Slowest relaxation of exchange of quanta between equally spaced levels

N particles react by
A + C ⇌ 2B, k = 9 forward, 4 back
A + D ⇌ B + C, k = 3 forward, 1 back
B + D ⇌ 2C, k = 4 forward, 3 back
at rates k·nn′/N, or k·n(n − 1)/N for like reactants. Bound the master equation's least nonzero decay rate Δ, over all compositions, as N → ∞.

All bounds are rounded outwards (lower ones down, upper ones up). The percentage width comes from the printed bounds.

Write dp/dt = −Hp/N. Detailed balance holds at A:B:C:D = 2:3:2:1, so H is similar to a sum of positive terms hᵢⱼ, one for each pair of particles. It conserves n(B) + 2n(C) + 3n(D). Two particles: H = [[9,−8], [−9,8]] on AC,BB; H = [[3,−1], [−3,1]] on AD,BC; H = [[4,−6], [−4,6]] on BD,CC; and H = 0 on any other pair. So a pair term has norm 17.

Upper bounds. The fractions obey a′ = −9ac − 3ad + 4b² + bc, b′ = 18ac + 3ad − 8b² − bc − 4bd + 3c², c′ = −9ac + 3ad + 4b² − bc + 8bd − 6c², d′ = −3ad + bc − 4bd + 3c². Near an equilibrium, linear observables are eigenfunctions up to an error of order 1/√N, so each nonzero eigenvalue x of the linearized dynamics is at least Δ. Among the species present, its matrix is minus the Jacobian. For absent species it is instead minus the rate matrix of one such particle in that background, which counts as lost when a reaction leaves two of them. A search for equilibria with low x gave these examples. By composition A:B:C:D,
1:0:0:0 has [[0,0,0,0], [0,0,0,0], [0,0,9,0], [0,0,0,3]], x²(x − 3)(x − 9) = 0, so Δ ≤ 3.
0:0:0:1 has [[3,0,0,0], [0,4,0,0], [0,0,0,0], [0,0,0,0]], x²(x − 3)(x − 4) = 0, so Δ ≤ 3.
432:108:12:1 has [[111,−876,3780,1296], [−219,1744,−7740,−864], [105,−860,4140,−2160], [3,−8,−180,1728]]/553, x²(305809x² − 4270819x + 10587900) = 0, so Δ ≤ 3.223.
2:3:2:1 has [[21,−26,15,6], [−39,54,−45,6], [15,−30,45,−30], [3,2,−15,18]]/8, x²(4x² − 69x + 225) = 0, so Δ ≤ (69 − 3√129)/8 ≤ 4.366.
1:3:4:4 has [[48,−28,6,3], [−84,68,−39,9], [24,−52,60,−27], [12,12,−27,15]]/12, x²(48x² − 764x + 2489) = 0, so Δ ≤ 4.570.

Lower bounds. H² sums products of pair terms that coincide (≥ 0), share one particle (T) or are disjoint (R ≥ 0). If T + tR ≥ κH for n particles and some fixed t, averaging over the n-subsets of N particles gives T + tR(n − 3)/(N − 3) ≥ κH(N − 2)/(n − 2). For large N the left side is at most H², so Δ ≥ κ/(n − 2). For n = 3, κ is the least generalized eigenvalue away from the zero mode. On the classes of connected states on which H acts:
AAC,ABB: H = [[18,−8], [−18,8]], T = [[162,−72], [−162,72]], κ = 9
AAD,ABC,BBB: H = [[6,−1,0], [−6,10,−24], [0,−9,24]], T = [[18,−12,24], [−72,165,−408], [54,−153,384]], κ² − 19κ + 39 = 0, κ = (19 − √205)/2
ABD,ACC,BBC: H = [[7,−6,−2], [−4,24,−8], [−3,−18,10]], T = [[27,−90,22], [−60,378,−128], [33,−288,106]], 8κ² − 143κ + 267 = 0, κ = 2.118
ACD,BBD,BCC: H = [[12,−8,−2], [−9,16,−6], [−3,−8,8]], T = [[57,−72,16], [−81,160,−66], [24,−88,50]], 5κ² − 64κ + 137 = 0, κ = (32 − √339)/5
ADD,BCD,CCC: H = [[6,−1,0], [−6,5,−18], [0,−4,18]], T = [[18,−7,18], [−42,59,−234], [24,−52,216]], κ² − 15κ + 32 = 0, κ = (15 − √97)/2
BDD,CCD: H = [[8,−6], [−8,6]], T = [[32,−24], [−32,24]], κ = 4
So Δ ≥ 2.11.
For n = 4, t = 1, κ is the least generalized eigenvalue away from the zero mode. On the worst classes of connected states on which H acts:
AAAD,AABC,ABBB: H = [[9,−1,0], [−9,19,−24], [0,−18,24]], T + R = [[54,−24,24], [−216,492,−624], [162,−468,600]], κ² − 31κ + 132 = 0, κ = (31 − √433)/2
AABD,AACC,ABBC,BBBB: H = [[10,−6,−2,0], [−4,42,−8,0], [−6,−36,19,−48], [0,0,−9,48]], T + R = [[72,−180,−2,96], [−120,1404,−344,384], [−6,−1548,796,−2400], [54,324,−450,1920]], 11κ³ − 874κ² + 18578κ − 74604 = 0, κ = 5.208
AACD,ABBD,ABCC,BBBC: H = [[24,−8,−2,0], [−18,19,−6,−3], [−6,−8,26,−24], [0,−3,−18,27]], T + R = [[402,−192,−44,72], [−432,334,−120,18], [−132,−160,794,−840], [162,18,−630,750]], 57κ³ − 3311κ² + 54835κ − 231578 = 0, κ = 6.468
AADD,ABCD,ACCC,BBBD,BBCC: H = [[12,−1,0,0,0], [−12,17,−18,−24,−4], [0,−4,45,0,−8], [0,−9,0,36,−6], [0,−3,−27,−12,18]], T + R = [[108,−25,18,24,4], [−300,392,−828,−816,164], [48,−184,1674,192,−352], [108,−306,324,1056,−228], [36,123,−1188,−456,412]], 42κ⁴ − 3597κ³ + 100619κ² − 1056378κ + 3509776 = 0, κ = 6.387
ABDD,ACCD,BBCD,BCCC: H = [[14,−6,−2,0], [−8,27,−8,−3], [−6,−18,18,−18], [0,−3,−8,21]], T + R = [[152,−150,−8,54], [−200,552,−184,12], [−24,−414,400,−468], [72,12,−208,402]], 63κ³ − 3083κ² + 45204κ − 178168 = 0, κ = 6.300
ACDD,BBDD,BCCD,CCCC: H = [[15,−8,−2,0], [−9,24,−6,0], [−6,−16,12,−36], [0,0,−4,36]], T + R = [[132,−144,2,72], [−162,448,−138,216], [6,−368,288,−1368], [24,64,−152,1080]], 3κ³ − 166κ² + 2557κ − 10006 = 0, κ = 5.991
ADDD,BCDD,CCCD: H = [[9,−1,0], [−9,9,−18], [0,−8,18]], T + R = [[54,−14,18], [−126,150,−306], [72,−136,288]], κ² − 22κ + 88 = 0, κ = 11 − √33
BDDD,CCDD: H = [[12,−6], [−12,6]], T + R = [[96,−48], [−96,48]], κ = 8
So Δ ≥ 2.54.

Lower bounds on Δ as n grows. Knabe's version uses only the n-particle gap ε and the pair term's norm, and the other columns are κ/(n − 2):
n | largest matrix | gap ε of H ≥ | Knabe (ε − 17)/(n − 2) | t = 0 | t = 1 | t = 100 | seconds
3 | 3 | 6.658 | none | 2.11 | 2.11 | 2.11 | 0.04
4 | 5 | 9.447 | none | 2.45 | 2.54 | 2.54 | 0.06
5 | 6 | 12.3 | none | 2.53 | 2.65 | 2.65 | 0.08
7 | 10 | 18 | 1/5 | 2.62 | 2.72 | 2.72 | 0.1
10 | 18 | 26.63 | 1.20 | 2.69 | 2.77 | 2.77 | 0.2
15 | 36 | 41.19 | 1.86 | 2.76 | 2.82 | 2.82 | 0.4
25 | 91 | 70.66 | 2.33 | 2.81 | 2.88 | 2.88 | 1

So 2.88 ≤ Δ ≤ 3, a width of 4.0% of the upper bound. A worst state (uncertified) at n = 25, t = 100 has mean composition 4:<1:<1:96%, against 0:0:0:100% for the nearest tied best equilibrium above.